Raising a lower bound a few pairs of Majorana operators at a time: one N=N bond of hydrazoic acid with its N2–N3 bond stretched to 1.80 Å

Hydrazoic acid (HN₃, SMILES N=[N+]=[N-], with its heavy atoms numbered from the left), with its N2–N3 bond stretched from 1.12 to 1.80 Å. We keep 4 electrons in 4 localized RHF/def2-SVP orbitals, and freeze the other 18. Filled in the mean field: 1 = σ(N2–N3), 2 = π(N2–N3). Empty: 3 = π*(N2–N3), 4 = σ*(N2–N3).

Let a_p and b_p remove an up and a down electron from orbital p, and E_pq = a_p†a_q + b_p†b_q. Then H = Σ h_pq E_pq + ½ Σ (pq|rs) (E_pq E_rs − δ_qr E_ps) is defined by these rounded integrals, with h_pq = h_qp and (pq|rs) = (qp|rs) = (rs|pq). Any others are set to zero. That can drop small repulsion integrals, apart from their mean field, which we add to h. With that and the rounding, this H is only a model of the active space. Energies are in millihartree.
h11 = −2528, h22 = −1870, h33 = −1583, h44 = −1502, h13 = −19, h14 = −196, h23 = −269, h34 = −24
(11|11) = 729, (11|22) = 517, (11|33) = 465, (11|44) = 461, (22|22) = 474, (22|33) = 458, (22|44) = 439, (33|33) = 494, (33|44) = 506, (44|44) = 705
(12|12) = 68, (13|13) = 37, (14|14) = 86, (23|23) = 172, (24|24) = 19, (34|34) = 28
(11|14) = 116, (11|23) = 129, (11|34) = 19, (22|14) = 40, (22|23) = 55, (33|23) = −20, (44|12) = 20, (44|14) = −80, (44|23) = −113
(12|13) = 43, (12|23) = −19, (12|34) = 24, (13|24) = 18, (14|23) = 99, (23|34) = 16

Number the spin orbitals so that c_p = a_p and c_(p+4) = b_p. Take the Majorana operators x_j = c_j† + c_j and w_j = c_j† − c_j, the second without its usual factor of i, to keep everything real. They all anticommute, and x_j† = x_j, w_j† = −w_j, x_j² = 1 and w_j² = −1. The occupation of spin orbital j is (1 − x_j w_j)/2. Then H is the average of this sum and its image under the exchange of up and down, j ↔ j + 4:
−4241.5 + 816 x1w1 − 20 x1w2 + 9.5 x1w3 + 138 x1w4 + 20 w1x2 − 9.5 w1x3 − 138 w1x4 + 348.5 x2w2 + 257 x2w3 + 8 x2w4 − 257 w2x3 − 8 w2x4 + 25.5 x3w3 + 5 x3w4 − 5 w3x4 − 190 x4w4 + 224.5 x1w1x2w2 + 43 x1w1x2w3 − 43 x1w1w2x3 + 214 x1w1x3w3 + 9.5 x1w1x3w4 − 9.5 x1w1w3x4 + 187.5 x1w1x4w4 + 182.25 x1w1x5w5 + 58 x1w4x5w5 − 58 w1x4x5w5 + 258.5 x1w1x6w6 + 64.5 x1w1x6w7 − 64.5 x1w1w6x7 + 232.5 x1w1x7w7 + 9.5 x1w1x7w8 − 9.5 x1w1w7x8 + 230.5 x1w1x8w8 + 9.5 x1x2w2w3 + 20 x1x2w2w4 + 40.5 x1x2w3w4 − 37.5 x1w2x3w4 − 3 x1w2w3x4 + 10 x1w2x4w4 + 17 x1w2x5w6 + 21.5 x1w3x5w6 − 34 x1w2w5x6 − 21.5 w1x3x5w6 − 9.5 x1w2x6w7 + 9.5 x1w2w6x7 + 12 x1w2x7w8 − 12 x1w2w7x8 + 10 x1w2x8w8 + 9.25 x1w3x5w7 − 21.5 x1w3w5x6 − 18.5 x1w3w5x7 + 9 x1w3x6w8 − 9 x1w3w6x8 + 21.5 x1w4x5w8 − 43 x1w4w5x8 + 20 x1w4x6w6 + 49.5 x1w4x6w7 − 49.5 x1w4w6x7 − 40 x1w4x8w8 − 9.5 w1x2w2x3 − 20 w1x2w2x4 − 3 w1x2x3w4 − 37.5 w1x2w3x4 − 10 w1x2x4w4 + 17 w1x2w5x6 + 21.5 w1x3w5x6 + 9.5 w1x2x6w7 − 9.5 w1x2w6x7 − 12 w1x2x7w8 + 12 w1x2w7x8 − 10 w1x2x8w8 + 40.5 w1w2x3x4 + 9.25 w1x3w5x7 − 9 w1x3x6w8 + 9 w1x3w6x8 + 21.5 w1x4w5x8 − 20 w1x4x6w6 − 49.5 w1x4x6w7 + 49.5 w1x4w6x7 + 40 w1x4x8w8 + 143 x2w2x3w3 + 210 x2w2x4w4 + 118.5 x2w2x6w6 + 27.5 x2w3x6w6 − 27.5 w2x3x6w6 + 229 x2w2x7w7 + 219.5 x2w2x8w8 − 8 x2x3w3w4 − 56.5 x2w3x4w4 + 43 x2w3x6w7 − 86 x2w3w6x7 − 10 x2w3x7w7 + 8 x2w3x7w8 − 8 x2w3w7x8 − 56.5 x2w3x8w8 + 4.75 x2w4x6w8 − 9.5 x2w4w6x8 + 8 w2x3w3x4 + 56.5 w2x3x4w4 + 43 w2x3w6x7 + 10 w2x3x7w7 − 8 w2x3x7w8 + 8 w2x3w7x8 + 56.5 w2x3x8w8 + 4.75 w2x4w6x8 + 239 x3w3x4w4 + 123.5 x3w3x7w7 + 253 x3w3x8w8 + 7 x3w4x7w8 − 14 x3w4w7x8 + 7 w3x4w7x8 + 176.25 x4w4x8w8

E₀ is the lowest energy of this finite-basis H for N↑ = 2 up and N↓ = 2 down electrons. ⟨H⟩ is linear in the moments, the expectation values of products of Majorana operators. As H is real, we can take the state to be real. Then products that are minus their own adjoint have moment zero, and so do those that change N↑ by an odd number. We also average the state over the exchange, so that images have the same moment. Minimizing ⟨H⟩ over all values of the moments that meet a chosen set of necessary conditions is a semidefinite program, and gives a lower bound (the moment or sum-of-squares hierarchy, or bootstrap).

The conditions that we impose are:
- Box bounds: every moment is within ±1.
- The square O†O has ⟨O†O⟩ ≥ 0 for every real combination O of the operators in a chosen basis, so that their moment matrix ⟨A†B⟩ is positive semidefinite. The basis can hold 1 and any product of two Majorana operators. The matrix has two blocks: mixed, for those that change N↑ by one, and same-spin, for the others. A moment enters the program when it first appears in H or in a condition, so a larger basis can bring new unknowns. So we test a candidate on the known part of its matrix, leaving out the operators whose products with it are new moments.
- Sum rules: ⟨(2N↑ − 4)P⟩ = ⟨(2N↓ − 4)P⟩ = 0 for every operator P that the basis can hold, where 2N↑ = 4 − x1w1 − x2w2 − x3w3 − x4w4 and 2N↓ = 4 − x5w5 − x6w6 − x7w7 − x8w8.

This H is small enough to diagonalize, so we do that first. To make a trial state, we take the main kets of the exact lowest state, and optimize and round their amplitudes. This trial state, which we don't normalize, gives an upper bound. Its kets give the occupations of the spin orbitals, whose creators stand in that order.
ψ = 200|11001100⟩ − 62|10101010⟩ + 15|01011010⟩ + 15|10100101⟩ + 10|00111100⟩ + 10|11000011⟩ − 9|10101100⟩ − 9|11001010⟩ − 9|01010101⟩ + 7|10011100⟩ + 7|11001001⟩ + 6|01011100⟩ + 6|00111010⟩ + 6|11000101⟩ + 6|10100011⟩ + 5|10010110⟩ + 5|01101001⟩ − 4|01100110⟩ + 3|10011010⟩ + 3|10101001⟩ − 3|10011001⟩ − 2|00110101⟩ − 2|01010011⟩ + 2|00110011⟩
Its energy is U ≈ −5742.943, and its correlation energy, counted from its first ket, is 82. By the gap we mean U minus the lower bound, and by a gain or loss a rise or fall of the lower bound. We also use E₀ to judge our progress and decide when to stop.

We start with these operators in the basis:
Block same-spin: 1, x1w1, x1x2, x1w2, x1x3, x1w3, x1x4, x1w4, w1x2, w1w2, w1x3, w1w3, w1x4, w1w4, x2w2, x2x3, x2w3, x2x4, x2w4, w2x3, w2w3, w2x4, w2w4, x3w3, x3x4, x3w4, w3x4, w3w4, x4w4
The bound is then −7655.

At each step we look for single operators or small groups that would rule out the current minimizer, and shortlist them, mainly by cheap estimates that use ψ. We try each candidate by solving again, and keep the one that raises the bound most per operator. Those that we show or work through are picked afterwards: the winner, and a sample that favours large gains and violations. Choices are made before rounding, and ties or very near ties are broken arbitrarily. Gains, losses and computed bounds follow from the rounded gaps, so a very small gain or loss shows as zero. Moments, matrix entries, weights and other diagnostics are each rounded from unrounded values, so they can disagree in the last digits, or show as zero when small. Numbers are computed in floating point unless they are called proved. Proved bounds are rounded outwards, and the windows between them come from the printed numbers, as do percentages. By the minimizer we mean the optimal moments, taken near their analytic centre if they aren't unique.

In tables, O combines the new operators, and perhaps some already in the basis, so that its square has a negative average at the minimizer.

Steps 1 to 4, showing only what we keep:
step | gap | add | O | ⟨O†O⟩ | in ψ | gain
1 | 1912 | x8w8 | x8w8 − 0.7 x2w2 − 0.7 x2w3 − 0.9 | −3.6 | 1.1 | 651
2 | 1261 | x6w7 | x6w7 − 0.6 x1w2 + 0.6 w1x2 + 0.6 x3w4 − 0.6 w3x4 | −2.9 | 1.4 | 343
3 | 918 | x5w5 | x5w5 + 0.7 x1w1 − 0.6 x3w3 + 1 | −3.4 | 1.6 | 253
4 | 665 | w6x7 | w6x7 + 0.8 x1w2 − 0.8 w1x2 − 0.5 x2w2 | −2.8 | 1.4 | 170

The dual solution is a certificate: it writes ⟨H⟩ as the bound plus nonnegative terms, such as weighted squares. A term's slack is its value in ψ, so the slacks add up to the gap and show where the bound, or ψ, falls short. In a tight certificate, an operator's square can therefore have a large weight only if the operator nearly annihilates ψ. A certificate's split into squares isn't unique, so squares that we quote in different places can come from different splits.

Step 5. The gap is 495. We try 30 candidates, and show 8.
Terms with most slack, taking at most one from each block: 43(1 − ⟨x1w4w5x8⟩) has 40; 34(1 − ⟨x1w2w5x6⟩) has 35; 13(1 + ⟨x3w3x7w7⟩) has 25.
The off-diagonal moments that lower the minimizer's energy most, relative to ψ, are ⟨x1w4w5x8⟩ = 1 (0.07 in ψ; coefficient −43 in ⟨H⟩, counting every term with this moment), ⟨x1w2w5x6⟩ = 1 (−0.02 in ψ; coefficient −34 in ⟨H⟩) and ⟨x1w3x5w6⟩ = −1 (0.00 in ψ; coefficient 21.5 in ⟨H⟩).
add | O | ⟨O†O⟩ | in ψ | gain
x5w6 | x5w6 + 0.9 x1w2 − 0.9 w1x2 | −2.3 | 1.4 | 111
x5w6, x5w7, w5x6 | x1w2 − w1x2 − 0.9 w5x6 + 0.8 x5w6 + 0.7 x5w7 | −8.6 | 1.4 | 242
x5w6, w5x6 | x1w2 − w1x2 + x5w6 − w5x6 | −7.2 | 1.0 | 200
x5w7 | x5w7 + 0.9 x1w2 − 0.9 w1x2 | −2.3 | 1.3 | 83
w5x6 | w5x6 − 0.9 x1w2 + 0.9 w1x2 | −2.3 | 1.4 | 111
w5x8 | w5x8 + 0.9 x3w3 − 0.6 x1w4 − 0.6 | −1.3 | 1.4 | 91
x6w8 | w1x3 − x6w8 + 0.6 x1x3 + 0.6 w2x4 | −1.5 | 1.5 | 29
x1x5, x1w5, w2x6 | x1w5 + 0.7 x1x5 + 0.7 w2x6 | −0.71 | 0.64 | 20
We keep x5w6.

Step 6. The gap is 384. We try 28 candidates, and show 7.
(a) The minimizer has ⟨w1x4x7w7⟩ = −1 (−0.07 in ψ; coefficient 0 in ⟨H⟩), ⟨x1w4w5x8⟩ = 1 (0.07 in ψ; coefficient −43 in ⟨H⟩), ⟨x1w4⟩ = −0.09, ⟨w1x4⟩ = 0.09, ⟨x3w3⟩ = 0.82 and ⟨x1x3w3w4⟩ = −0.17. For O = w5x8 + 0.9 x3w3 − 0.6 x1w4 − 0.6,
⟨O†O⟩ = 2.53 + 1.8⟨w1x4x7w7⟩ − 1.2⟨x1w4w5x8⟩ − 1.2⟨w1x4⟩ − 1.08⟨x1x3w3w4⟩ − 1.08⟨x3w3⟩ + 0.72⟨x1w4⟩ = 2.53 (diagonal) − 3.87 (cross terms) = −1.34, against 1.4 in ψ.
Adding w5x8 would bring in 7 new moments, and constrain ⟨x1w4w5x8⟩, ⟨w1x4w5x8⟩, ⟨w1x4x6w6⟩ and ⟨w1x4x7w7⟩, whose box-bound terms have slack 40 + 20 + 15 + 4 = 79. It gains 90.
(b) The minimizer has ⟨x2w2x7w7⟩ = 1.00 (−0.96 in ψ) and ⟨x2w2⟩ = −0.82. For O = x3x6 − w3w6 + 0.9 x3w6,
⟨O†O⟩ = 2.81 − 2⟨x2w2x7w7⟩ + 1.8⟨x2w2⟩ − 1.8⟨x3w3⟩ = 2.81 − 2.00 − 1.48 − 1.48 = −2.15, against 1.8 in ψ.
Adding x3x6, x3w6 and w3w6 gains 17.
Gains from other candidates: x5w8 → 90; w5x6 → 89; w5x7 → 62; w5x8, x6w6 and x7w7 → 138; x7w7 → 70.
We keep w5x8.

Step 7. The gap is 293.6. We try 28 candidates, and show 8.
Terms with most slack: 22(1 − ⟨x1w3w5x6⟩) has 21; 22(1 + ⟨w1x3w5x6⟩) has 21; 22(1 + ⟨x1w4x5w8⟩) has 20.
Off the diagonal, the energy is lowered most by ⟨x2w3⟩ = −0.07 (0.04 in ψ; coefficient 257 in ⟨H⟩), ⟨w2x3⟩ = 0.07 (−0.04 in ψ; coefficient −257 in ⟨H⟩), ⟨x1w3w5x6⟩ = 1 (0.00 in ψ; coefficient −21.5 in ⟨H⟩) and ⟨w1x3w5x6⟩ = −1 (0.00 in ψ; coefficient 21.5 in ⟨H⟩).
The minimizer has ⟨x1w3w6x8⟩ = 1 (0.05 in ψ; coefficient −9 in ⟨H⟩), ⟨x1w3w5x7⟩ = 1 (0.04 in ψ; coefficient −18.5 in ⟨H⟩), ⟨x1w3x5w7⟩ = −1 (−0.04 in ψ; coefficient 9.25 in ⟨H⟩), ⟨x1w1x3w3⟩ = −0.78, ⟨x1w2w3x4⟩ = 0.17 and ⟨w1w2x3x4⟩ = −0.04. For O = x1w3 − 0.6 w6x8 − 0.5 w5x7 + 0.4 x5w7,
⟨O†O⟩ = 1.77 − 1.2⟨x1w3w6x8⟩ − ⟨x1w3w5x7⟩ + 0.8⟨x1w3x5w7⟩ − 0.6⟨w1w2x3x4⟩ + 0.48⟨x1w2w3x4⟩ − 0.4⟨x1w1x3w3⟩ = 1.77 (diagonal) − 2.58 (cross terms) = −0.81, against 2.0 in ψ.
Adding x5w7, w5x7 and w6x8 would bring in 10 new moments, and constrain ⟨x1w3w5x6⟩, ⟨w1x3w5x6⟩, ⟨x1w3w5x7⟩, ⟨x2w4w6x8⟩ and 7 more, whose box-bound terms have slack 21 + 21 + 18 + 9 + 57 = 126. They gain 116.5, and separately they gain 61.9, 61.4 and 28.9.
Other candidates:
add | O | ⟨O†O⟩ | in ψ | gain
x5w7 | x5w7 + 0.6 x1w3 − 0.6 w1x2 + 0.6 x2w4 | −1.5 | 2.0 | 61.9
x5w8 | x5w8 − 0.6 x3w3 + 0.6 w5x8 + 0.5 x1w4 | −1.4 | 0.68 | 34.1
w5x6 | w5x6 − 0.9 x3w4 + 0.9 w3x4 | −2.2 | 1.3 | 89.7
w5x6, x7w8, w7x8 | x3w4 − w3x4 + 0.9 x7w8 − 0.8 w7x8 − 0.7 w5x6 | −8.5 | 1.1 | 118.2
x6x7 | x6w7 + 0.7 x2w2 − 0.7 x6x7 + 0.5 x2w3 + 0.6 | −0.16 | 0.18 | 6.9
x7w7 | x7w7 + 0.8 x3w3 − 0.5 x1w4 − 0.7 | −2.2 | 1.8 | 47.3
w1x6, x2x5, x2w5 | x2w5 + 0.7 w1x6 + 0.7 x2x5 | −0.74 | 0.64 | 11.0
We keep w5x6. To see why w5x6 and x5w6 go together, note that w5x6|11001100⟩ = x5w6|11001100⟩. So this ket of ψ is annihilated by w5x6 − x5w6. Its square averages to 0.41 in ψ, against 1.0 for w5x6 alone. The new certificate has w5x6 in the square of x1w3 − w1x3 + 0.99 w1w3 + 0.59 x5w6 − 0.59 w5x6 + …, with weight 18, and its cross terms with w5x6 supply all of the coefficient 21.5 of ⟨w1x3w5x6⟩ in ⟨H⟩.

Step 8. The gap is 203.9. We try 28 candidates, and show 10.
Terms with most slack: 11(1 + ⟨x3w3x7w7⟩) has 21; 22(1 + ⟨x1w4x5w8⟩) has 20; 20(1 − ⟨x1w4x7w7⟩) has 19.
Off the diagonal, the energy is lowered most by ⟨x2w3⟩ = −0.07 (0.04 in ψ; coefficient 257 in ⟨H⟩), ⟨w2x3⟩ = 0.07 (−0.04 in ψ; coefficient −257 in ⟨H⟩), ⟨x1w4x5w8⟩ = −1 (−0.07 in ψ; coefficient 21.5 in ⟨H⟩) and ⟨x1w4x6w6⟩ = −1.00 (−0.07 in ψ; coefficient 20 in ⟨H⟩).
The minimizer has ⟨x3w4w7x8⟩ = 1 (−0.02 in ψ; coefficient −14 in ⟨H⟩), ⟨x3w4x7w8⟩ = −1 (0.02 in ψ; coefficient 7 in ⟨H⟩), ⟨w3x4w7x8⟩ = −1 (0.02 in ψ; coefficient 7 in ⟨H⟩) and ⟨x3w3x4w4⟩ = 0.76. For O = x3w4 − w3x4 + x7w8 − w7x8,
⟨O†O⟩ = 4 − 4⟨x3w3x4w4⟩ + 2⟨x3w4x7w8⟩ − 4⟨x3w4w7x8⟩ + 2⟨w3x4w7x8⟩ = 4.00 − 3.04 − 2.00 − 4.00 − 2.00 = −7.04, against 1.0 in ψ.
Adding x7w8 and w7x8 would bring in 10 new moments, and constrain ⟨x3w4w7x8⟩, ⟨x3w4x7w8⟩ and ⟨w3x4w7x8⟩, whose box-bound terms have slack 14 + 7 + 7 = 28. They gain 28.5, and separately they gain 19.6 and 19.5.
Other candidates:
add | O | ⟨O†O⟩ | in ψ | gain
x5w7 | w1x3 − x5w7 + 0.6 x1x3 + 0.6 w2x4 | −1.6 | 1.5 | 41.8
x5w8 | x5w8 − 0.6 x3w3 + 0.6 w5x8 + 0.5 x1w4 | −1.3 | 0.68 | 33.9
w5x7 | w1x3 + w5x7 + 0.6 x1x3 + 0.6 w2x4 | −1.6 | 1.5 | 41.9
w5x7, x6w8 | w1x3 + w2x4 + w5x7 − x6w8 | −3.6 | 4.0 | 63.1
x6w6 | x6w6 − 0.8 x3w3 + 0.5 x1w4 + 0.7 | −2.1 | 1.8 | 47.5
x6x7 | x6w7 + 0.7 x2w2 − 0.7 x6x7 − 0.5 w2x3 + 0.6 | −0.16 | 0.18 | 6.2
w6x8 | w1x3 + w6x8 + 0.6 x1x3 + 0.6 w2x4 | −1.6 | 1.5 | 29.2
x7w7 | x7w7 + 0.8 x3w3 − 0.5 x1w4 − 0.7 | −2.1 | 1.8 | 47.5
x3x7, w3x7, w3w7 | x3x7 + w3w7 − 0.9 w3x7 | −2.0 | 1.8 | 14.9
We keep x6w6.

Step 9. The gap is 156.4. We try 26 candidates.
As a check, we then solve for each operator not yet in block same-spin, with these gains: x5x6 → 0.0; x5x7 → 0.0; x5w7 → 40.6; x5x8 → 0.7; x5w8 → 17.2; w5w6 → 0.0; w5x7 → 40.9; w5w7 → 0.0; w5w8 → 0.5; x6x7 → 0.4; x6x8 → 0.0; x6w8 → 28.9; w6w7 → 0.4; w6x8 → 28.9; w6w8 → 0.0; x7w7 → 0.0; x7x8 → 0.0; x7w8 → 19.4; w7x8 → 19.7; w7w8 → 0.0.
The best of these is also the best of our candidates. We keep w5x7. The new certificate has w5x7 in the square of w1w3 + 0.93 x1w3 + 0.64 w2w4 − 0.39 w5x7 + …, with weight 26, and its cross terms with w5x7 supply all of the coefficient −18.5 of ⟨x1w3w5x7⟩ in ⟨H⟩.

Step 10. The gap is 115.5. We try 22 candidates, and show 8.
Terms with most slack: 22(1 + ⟨x1w4x5w8⟩) has 20; 14(1 − ⟨x3w4w7x8⟩) has 14; 10(1 − ⟨x2w4w6x8⟩) has 9.
Off the diagonal, the energy is lowered most by ⟨x2w3⟩ = −0.04 (0.04 in ψ; coefficient 257 in ⟨H⟩), ⟨w2x3⟩ = 0.04 (−0.04 in ψ; coefficient −257 in ⟨H⟩) and ⟨x1w4x5w8⟩ = −1 (−0.07 in ψ; coefficient 21.5 in ⟨H⟩).
The minimizer has ⟨x3w4w7x8⟩ = 1 (−0.02 in ψ; coefficient −14 in ⟨H⟩), ⟨x3w4x7w8⟩ = −1 (0.02 in ψ; coefficient 7 in ⟨H⟩), ⟨w3x4w7x8⟩ = −1 (0.02 in ψ; coefficient 7 in ⟨H⟩) and ⟨x3w3x4w4⟩ = 0.72. For O = x3w4 − w3x4 + x7w8 − w7x8,
⟨O†O⟩ = 4 − 4⟨x3w3x4w4⟩ + 2⟨x3w4x7w8⟩ − 4⟨x3w4w7x8⟩ + 2⟨w3x4w7x8⟩ = 4.00 − 2.88 − 2.00 − 4.00 − 2.00 = −6.88, against 1.0 in ψ.
Adding x7w8 and w7x8 would bring in 8 new moments, and constrain ⟨x3w4w7x8⟩, ⟨x3w4x7w8⟩ and ⟨w3x4w7x8⟩, whose box-bound terms have slack 14 + 7 + 7 = 28. They gain 29.2, and separately they gain 19.5 and 19.8.
Other candidates:
add | O | ⟨O†O⟩ | in ψ | gain
w6x8 | x1w3 − w6x8 + 0.6 w1w3 + 0.6 x2w4 | −1.6 | 1.5 | 22.0
x5w7 | x1w3 + x5w7 + 0.6 w1w3 + 0.6 x2w4 | −1.6 | 1.5 | 22.0
x5w7, x6w8 | x1w3 + x2w4 + x5w7 + x6w8 | −3.9 | 3.8 | 37.1
x5w7, x6w8, w6x8 | x1w3 + x2w4 + 0.9 x5w7 + 0.7 x6w8 − 0.6 w6x8 | −4.2 | 4.2 | 42.4
x5x8 | w5x8 + 0.9 x5x8 + 0.4 x3w4 − 0.4 w3x4 − 0.2 x1w4 − 0.2 x2w3 | −0.051 | 0.13 | 0.6
x6w8 | x1w3 + x6w8 + 0.6 w1w3 + 0.6 x2w4 | −1.6 | 1.5 | 21.3
x3x8, x3w8, w4w7 | x3x8 − 0.7 x3w8 + 0.7 w4w7 | −0.71 | 0.64 | 8.4
We keep w6x8. The new certificate has w6x8 in the square of x2w4 − 0.98 x2x4 + 0.95 x1w3 − 0.46 w6x8 + …, with weight 10, and its cross terms with w6x8 supply all of the coefficient −9 of ⟨x1w3w6x8⟩ in ⟨H⟩.

Step 11. The gap is 93.5. We try 21 candidates, and show 7.
add | O | ⟨O†O⟩ | in ψ | gain
x5w7 | x1w3 + x5w7 + 0.6 w1w3 + 0.6 x2w4 | −1.6 | 1.5 | 15.7
x5w7, x6w8 | x1w3 + x2w4 + x5w7 + x6w8 | −3.8 | 3.8 | 20.4
x5w8 | x1w4 + 0.7 w1w4 + 0.7 x5w8 | −0.75 | 0.52 | 17.0
x7w8 | x7w8 + 0.9 x3w4 − 0.9 w3x4 | −2.2 | 1.4 | 19.3
w7x8 | w7x8 − 0.9 x3w4 + 0.9 w3x4 | −2.2 | 1.4 | 19.9
x3x8, x4w7, w4w7 | w4w7 + 0.7 x3x8 − 0.7 x4w7 | −0.71 | 0.64 | 8.2
w3x7, x4x8, x4w8 | x4w8 + 0.7 w3x7 − 0.7 x4x8 | −0.71 | 0.64 | 8.2
We keep w7x8. The new certificate has w7x8 in the square of x3w4 − 0.65 w1x2 + 0.65 x1w2 − 0.28 w7x8 + …, with weight 25, and its cross terms with w7x8 supply all of the coefficient −14 of ⟨x3w4w7x8⟩ in ⟨H⟩.

Step 12. The gap is 73.6. We try 21 candidates, and show 7.
(a) The minimizer has ⟨x1w4x5w8⟩ = −1 (−0.07 in ψ; coefficient 21.5 in ⟨H⟩) and ⟨x1w1⟩ = −0.95. For O = x1w4 + 0.7 w1w4 + 0.7 x5w8,
⟨O†O⟩ = 1.98 + 1.4⟨x1w1⟩ + 1.4⟨x1w4x5w8⟩ = 1.98 − 1.33 − 1.40 = −0.75, against 0.52 in ψ.
Adding x5w8 would bring in the new moments ⟨x1w4x5w7⟩, ⟨x1w4x6w8⟩ and ⟨x1w4x7w8⟩, and constrain ⟨x1w4x5w8⟩, whose box-bound term has slack 20. It gains 16.4.
(b) For O = w4x5 + 0.7 x1w8 + 0.7 w4w5,
⟨O†O⟩ = 1.98 + 1.4⟨x1w4x5w8⟩ + 1.4⟨x1w1⟩ = 1.98 − 1.40 − 1.33 = −0.75, against 0.52 in ψ.
Adding x1w8, w4x5 and w4w5 would constrain ⟨x1w4x5w8⟩, whose box-bound term has slack 20. They gain 14.3.
Gains from other candidates: x5w7 → 15.6; x6w8 → 12.2; w7w8 → 0.5; x1x5, w1x5 and w4w8 → 14.3; x1w8, w1w8 and w4x5 → 14.3.
We keep x5w8.

Step 13. The gap is 57.2. We try 19 candidates, and show 6.
Terms with most slack: 9.3(1 + ⟨x1w3x5w7⟩) has 9; 9.0(1 + ⟨x1w3x6w8⟩) has 9.
Off the diagonal, the energy is lowered most by ⟨x2w3⟩ = −0.05 (0.04 in ψ; coefficient 257 in ⟨H⟩), ⟨w2x3⟩ = 0.05 (−0.04 in ψ; coefficient −257 in ⟨H⟩), ⟨x1w3x5w7⟩ = −1 (−0.04 in ψ; coefficient 9.25 in ⟨H⟩) and ⟨x1w4w5x8⟩ = 0.27 (0.07 in ψ; coefficient −43 in ⟨H⟩).
add | O | ⟨O†O⟩ | in ψ | gain
x5w7 | x1w3 + x5w7 + 0.6 w1w3 + 0.6 x2w4 | −1.6 | 1.5 | 15.4
x6w8 | x1w3 + x6w8 + 0.6 w1w3 + 0.6 x2w4 | −1.6 | 1.5 | 12.2
x7w8 | x3w4 + x7w8 − 0.6 w3x4 − 0.6 w7x8 | −1.6 | 0.90 | 9.8
w7w8 | w7x8 − 0.9 w7w8 − 0.6 x3w4 + 0.5 w3x4 − 0.3 x5w6 + 0.2 w5x6 | −0.068 | 0.17 | 0.5
x1w7, w3x5, w3w5 | w3x5 + 0.7 x1w7 + 0.7 w3w5 | −0.73 | 0.56 | 6.0
x2w7, w4x5, w4w5 | w4x5 + 0.7 x2w7 + 0.7 w4w5 | −0.73 | 0.55 | 5.9
We keep x5w7.

Steps 14 and 15, showing only what we keep:
step | gap | add | O | ⟨O†O⟩ | in ψ | gain
14 | 41.8 | x7w8 | x3w4 + x7w8 − 0.6 w3x4 − 0.6 w7x8 | −1.7 | 0.90 | 10.0
15 | 31.8 | x6w8 | x2w4 − 0.7 x2x4 + 0.7 x6w8 | −0.72 | 0.58 | 5.0

Step 16. The gap is 26.81.
Off the diagonal, the energy is lowered most by ⟨x2w3⟩ = −0.04 (0.04 in ψ; coefficient 257 in ⟨H⟩), ⟨w2x3⟩ = 0.04 (−0.04 in ψ; coefficient −257 in ⟨H⟩) and ⟨x1w4w5x8⟩ = 0.28 (0.07 in ψ; coefficient −43 in ⟨H⟩).
We find no single operator or small group that rules out the minimizer.
A larger group can help where its members can't. So when progress is slow, we may also add many of a block's operators at once, and repeatedly drop those that the certificate needs least. Of the groups along the way that are small enough for one step (never over 14) and keep over 15% of the gain that the pruning starts with, we take the one that gains most per operator. Blocks that lack fewer than four operators are left out. A dash means that the operators added gain too little to be worth pruning, or that pruning left no such group. In block mixed the pruning starts from only 40 of the missing operators.
block | missing operators | gain from all | group left by pruning | its gain | per operator
same-spin | 13 | 0.00 | – | – | –
mixed | 64 | 22.75 | x2x6, x2w7, w2x6, w2x7, w2w7, x3x6, x3w7 | 4.41 | 0.63
We keep x2x6, x2w7, w2x6, w2x7, w2w7, x3x6 and x3w7.

Step 17. The gap is 22.40. We try 37 candidates, and show 4.
Terms with most slack: the square of x4w4 + 0.58 w2x3 + 0.57 w1x4 − 1.79 + … with weight 46 has 8.
Gains from some candidates: x1x6 → 0.03; w2w6 → 0.33; x3x7 and w3w7 → 0.47; w3w7 → 0.04.
We again add many operators at once and prune them. In block mixed the pruning starts from only 40 of the missing operators.
block | missing operators | gain from all | group left by pruning | its gain | per operator
same-spin | 13 | 0.00 | – | – | –
mixed | 57 | 18.34 | x2x5, x2w5, w2x5, w2w5, w2w6 | 3.27 | 0.65
We keep x2x5, x2w5, w2x5, w2w5 and w2w6.

Step 18. The gap is 19.13. We try 39 candidates, and show 6.
Off the diagonal, the energy is lowered most by ⟨x2w3⟩ = 0.014 (0.040 in ψ; coefficient 257 in ⟨H⟩), ⟨w2x3⟩ = −0.014 (−0.040 in ψ; coefficient −257 in ⟨H⟩), ⟨x1w4w5x8⟩ = 0.20 (0.07 in ψ; coefficient −43 in ⟨H⟩) and ⟨w1x4w5x8⟩ = −0.23 (−0.07 in ψ; coefficient 21.5 in ⟨H⟩).
Gains from some candidates: w5w7 → 0.05; x6x7 → 0.05; x1x5, x1w5 and w1x5 → 0.03; x2w8 and w2w8 → 0.04; x3w6, x3x7 and w3x7 → 0.15; x3w6 and w3x6 → 0.09.
We again add many operators at once and prune them. In block mixed the pruning starts from only 40 of the missing operators.
block | missing operators | gain from all | group left by pruning | its gain | per operator
same-spin | 13 | 0.05 | – | – | –
mixed | 52 | 15.07 | x1x5, x1w5, x1x6, x1w7, w1x5, w1w5, w1x6, w1w7, x3x5, x3w5 | 6.15 | 0.62
We keep x1x5, x1w5, x1x6, x1w7, w1x5, w1w5, w1x6, w1w7, x3x5 and x3w5.

Steps 19 to 21, showing only what we keep:
step | gap | add | O | ⟨O†O⟩ | in ψ | gain
19 | 12.98 | w5w6 | x5w6 + w5w6 + 0.8 x1w2 + 0.8 w1w2 − 0.3 w7x8 + 0.2 x7w8 | −0.055 | 0.048 | 1.05
20 | 11.93 | x3w6 | w1w5 + 0.8 x3w6 + 0.6 w1x5 + 0.6 x3x6 + 0.5 x1w5 + 0.5 w2x7 | −0.076 | 0.088 | 0.71
21 | 11.22 | x2w6 | x2w6 + w2x6 + x3w7 + 0.8 x2x6 + 0.8 w2w6 | −0.28 | 0.086 | 0.70

With 40 operators added, the bound is −5753.46 and the gap is 10.52. We stop here to keep the program small.

Gains from completing one block: same-spin → 0.67; mixed → 6.53.
Putting every allowed operator into the basis would leave a gap of 2.496.

The sum-of-squares certificate for the conditions that we chose, rounded to rational numbers and verified in exact arithmetic, proves E₀ ≥ −5753.47. These are some of its main squares:
weight | operator | slack
51 | w1x4 + 0.88 x1x4 − 0.79 x1w4 − 1.4 + … | 3.5
42 | x2w3 − 0.87 x2x3 + 0.43 x5w5 + 0.85 + … | 0.9
33 | w2x3 − 0.96 w2w3 − 0.44 x1x4 − 0.63 + … | 0.6
31 | x1x3 + 0.9 w1x3 + 0.66 x2x4 − 0.37 x2w4 + … | 1.3
25 | w1w3 + 0.9 x1w3 + 0.66 w2w4 + 0.36 x2w4 + … | 0.9
17 | w1x5 + 0.93 x1x5 + 0.92 w1w5 + 0.85 x1w5 + … | 0.7
Note that w1x4|11001100⟩ = −x1x4|11001100⟩. So this ket of ψ is annihilated by w1x4 + x1x4. Its square averages to 0.047 in ψ, against 1.0 for w1x4 alone.
Note that x2w3|11001100⟩ = x2x3|11001100⟩. So this ket of ψ is annihilated by x2w3 − x2x3. Its square averages to 0.39 in ψ, against 1.0 for x2w3 alone.
Note that w2x3|11001100⟩ = w2w3|11001100⟩. So this ket of ψ is annihilated by w2x3 − w2w3. Its square averages to 0.39 in ψ, against 1.0 for w2x3 alone.

With the trial state, we have proved −5753.47 ≤ E₀ ≤ −5742.94, a window of 10.53, or 13% of ψ's correlation energy. Our earlier diagonalization gave E₀ ≈ −5743.21, so the lower bound is off by 10.26 and the upper by 0.27.